A ±J spin glass on the triangular lattice, repeating every 9 sites

The infinite triangular lattice consists of the integer points (x, y), with metric R² = x² + xy + y². Spins σ = ±1 have H = −Σ J σσ′, with bonds on the pairs at R² = 1. The couplings have periods (3,0) and (0,3). Counting x from 0 along each row, the rows y = 0 to 2 of a cell are abc, def, ghi. Two letters name a bond, which may cross into the next cell. Unless listed, J = 1.

Sample 1: J = −1 on ab, ad, af, ah, cg, de, eg, fh, fi.
Sample 2: J = −1 on ad, bc, cg, ci, fh, fi, gh.
Sample 3: J = −1 on ce, di, ef, eh, gi.
Sample 4: J = −1 on bd, cf, cg, dg, eg, eh, fh.

Bound each sample's ground-state energy per cell, E₀, over all configurations of the infinite lattice.

Per cell, E = −S + 2W, where S is the sum of the strengths |J|, and W is that sum over the broken (positive) terms. A loop with a negative product of J is frustrated: it must break a bond. If such loops are weighted so that those through each term add to at most its strength, their total weight is at most W. Those tried here repeat no letter, and loops must close in the infinite lattice.

Sample 1 has S = 27. Its shortest candidates have 3 terms (acf, acg, agh, bde, cgi, dfi, efh, egh), and the best weights give W ≥ 6. Breaking af, ag, bd, ci, df, eh in every cell would pay for these, but gives abed no break. Allowing up to 4, 5 terms (22, 54 candidates) gives 13/2, 7.
The certificate puts weight 1 on agh, acf, cgi, dfi, efh, bced, abegd. So E₀ ≥ −27 + 2·7 = −13.
Setting σ = +1 only on a, g breaks ac, de, dg, fh, fi, gh, gi, so W = 7 and E₀ = −13. The shortest loops proved 86% of W. A ground state can break terms with spare strength only at zero density, and here these are bh, bi, hi.

Sample 2 has S = 27. Its shortest candidates have 3 terms (abd, acg, adf, agh, bce, dfi, efh, egh), and the best weights give W ≥ 5.
The certificate puts weight 1 on abd, acg, bce, dfi, efh. So E₀ ≥ −27 + 2·5 = −17.
Setting σ = −1 only on a, b, h, i, and reversing all spins with each step of (3,0), breaks ag, bd, be, df, eh, so W = 5 and E₀ = −17. Strength is spare on af, ah, bh, bi, cf, ci, de, dg, eg, gh, gi, hi.

Sample 3 has S = 27. Its shortest candidates have 3 terms (bce, cgi, dfi, egh), and the best weights give W ≥ 4. Breaking bc, cg, df, eg in every cell would pay for these, but gives adif no break. Allowing up to 4 terms (16 candidates) gives 5.
The certificate puts weight 1/2 on cgi, adif, ageh, beci, bcfe, bced, dehg, dfig, dfhi, efhg. So E₀ ≥ −27 + 2·5 = −17.
Setting σ = +1 on the whole cell breaks ce, di, ef, eh, gi, so W = 5 and E₀ = −17. The shortest loops proved 80% of W. Strength is spare on ab, ac, ad, af, ag, ah, bd, bh, bi, cf, cg, hi.

Sample 4 has S = 27. Its shortest candidates have 3 terms (abd, acf, acg, bde, cef, cgi, dgi, fhi), and the best weights give W ≥ 5.
The certificate puts weight 1 on abd, acg, cef, dgi, fhi. So E₀ ≥ −27 + 2·5 = −17.
Setting σ = +1 only on g, h, i, and reversing all spins with each step of (0,3), breaks bd, cf, cg, di, fi, so W = 5 and E₀ = −17. Strength is spare on af, ah, bc, be, bh, bi, ci, de, df, eg, eh, gh.

All this took 0.09 s.